Temple and Lehmann bounds for a string-breaking potential for bottomonium in the s wave

In the continuum in three dimensions, H = −0.2∇² + V(r), in GeV and GeV⁻¹, for two quarks of mass 5, with V(r) = −0.5/r + (1 − e^(−0.2r)). Bound the lowest level E with ℓ = 0, using N-term polynomials in r times r e^(−1.5r) or in r² times r e^(−0.7r²) as reduced radial functions. Errors are relative to the binding energy below V(∞) = 1.

Bounds are rounded outwards (lower ones down, upper ones up), and Temple's parameter ρ is rounded down. Errors and the gap come from the printed numbers; errors marked "under" are worst cases, rounded up.

Temple's bound, E ≥ ⟨H⟩ − σ²/(ρ − ⟨H⟩) with σ² = ⟨H²⟩ − ⟨H⟩², follows from (H − E)(H − ρ) ≥ 0. It needs a ρ above ⟨H⟩ and no higher than the rest of this sector's spectrum. Interval arithmetic shows V ≥ 0.5387 − 0.926/r. That Coulomb potential, a constant plus 0.2[−b/r] with b = 4.63, adds 0.2[−b²/(2n + 2)²] to that constant for n nodes. It therefore has its second level at 0.5387 + 0.2[−(4.63/4)²] ≈ 0.2707, so take ρ = 0.27. For reference, node counting gives −0.12682767 < E < −0.12682766. The tables give the N-term Ritz upper bound, that state's variance and Temple bound, and Lehmann's lower bound. Brackets give errors from the middle of the node count's interval.

For u = r e^(−1.5r), Hu/u = 0.1/r + 0.55 − e^(−0.2r). ⟨1/r⟩ = 3/2 = 1.5 and ⟨e^(−0.2r)⟩ = 3375/4096 ≈ 0.8239746, so ⟨H⟩ ≈ −0.1239746. The square is 0.01/r² + 0.11/r + 0.3025 − 0.2e^(−0.2r)/r − 1.1e^(−0.2r) + e^(−0.4r), so ⟨H²⟩ ≈ 0.0450000 + 0.1650000 + 0.3025000 − 0.2636719 − 0.9063721 + 0.6869530 ≈ 0.0294090 and σ² ≈ 0.0140393. Temple subtracts 0.0140393/0.393975 ≈ 0.03564.
With u normalized and ru added, the matrices of 1, H and H² are S ≈ [[1, 1], [1, 1.33333]], H ≈ [[−0.123975, −0.122476], [−0.122476, 0.0677381]] and G ≈ [[0.029409, −0.0379248], [−0.0379248, 0.331992]]. From the unrounded entries, Ritz's equation is λ² − 0.442173λ − 0.0701947 ≈ 0. Lehmann's bound, the best Temple bound in the span, is the root below ρ of det(G − ρH − λ(H − ρS)), here λ² − 3.74817λ − 0.506577 ≈ 0.
N | Ritz | its σ² | its Temple bound | Lehmann
1 | −0.1239 (0.26%) | 0.0140 | −0.160 (2.9%) | −0.160 (2.9%)
2 | −0.1239 (0.26%) | 0.0149 | −0.162 (3.1%) | −0.1307 (0.34%)
3 | −0.12663 (0.018%) | 0.000681 | −0.1284 (0.14%) | −0.12713 (0.027%)
4 | −0.1268245 (0.00028%) | 0.0000627 | −0.12699 (0.014%) | −0.126865 (0.0033%)
6 | −0.12682731 (0.000032%) | 3.84×10⁻⁶ | −0.1268370 (0.00083%) | −0.1268290 (0.00012%)
8 | −0.126827663 (under 7×10⁻⁷%) | 7.31×10⁻⁸ | −0.12682785 (0.000016%) | −0.126827690 (under 3×10⁻⁶%)
At N = 8 (50 ms), the Ritz state's innermost 1% of probability carries 87% of σ², and its outermost 1% carries 1%.

For u = r e^(−0.7r²), Hu/u = −0.5/r + 1.84 − 0.392r² − e^(−0.2r). ⟨1/r⟩ = 0.4√35/√π ≈ 1.3351162, ⟨r²⟩ = 15/14 ≈ 1.0714286 and ⟨e^(−0.2r)⟩ ≈ 0.82900137, so ⟨H⟩ ≈ −0.0765595. The square is 0.25/r² − 1.84/r + 3.3856 + 0.392r − 1.44256r² + 0.153664r⁴ + e^(−0.2r)/r − 3.68e^(−0.2r) + 0.784r²e^(−0.2r) + e^(−0.4r), so ⟨H²⟩ ≈ 0.70000 − 2.45661 + 3.38560 + 0.37383 − 1.54560 + 0.29400 + 1.15285 − 3.05073 + 0.65356 + 0.69154 ≈ 0.19844 and σ² ≈ 0.1926. Temple subtracts 0.1926/0.3466 ≈ 0.5557.
Adding r²u gives S ≈ [[1, 1.07143], [1.07143, 1.91327]], H ≈ [[−0.0765595, −0.0890253], [−0.0890253, 0.406482]] and G ≈ [[0.198441, 0.0825611], [0.0825611, 0.543517]]. From the unrounded entries, Ritz's equation is λ² − 0.589008λ − 0.0510195 ≈ 0. Lehmann's is λ² − 0.893609λ − 0.797236 ≈ 0.
N | Ritz | its σ² | its Temple bound | Lehmann
1 | −0.076 (4.5%) | 0.193 | −0.64 (46%) | −0.64 (46%)
2 | −0.076 (4.5%) | 0.189 | −0.63 (45%) | −0.56 (38%)
3 | −0.107 (1.8%) | 0.169 | −0.56 (38%) | −0.41 (25%)
4 | −0.108 (1.7%) | 0.173 | −0.57 (39%) | −0.40 (24%)
6 | −0.116 (0.96%) | 0.165 | −0.55 (38%) | −0.35 (20%)
8 | −0.1196 (0.64%) | 0.157 | −0.53 (36%) | −0.33 (18%)
At N = 8 (1.2 s), the Ritz state's innermost 1% of probability carries 82% of σ², and its outermost 1% carries 1%.

With ρ = 0.27, the tables give at best −0.126827690 ≤ E ≤ −0.126827663, a gap of 2.4×10⁻⁶%.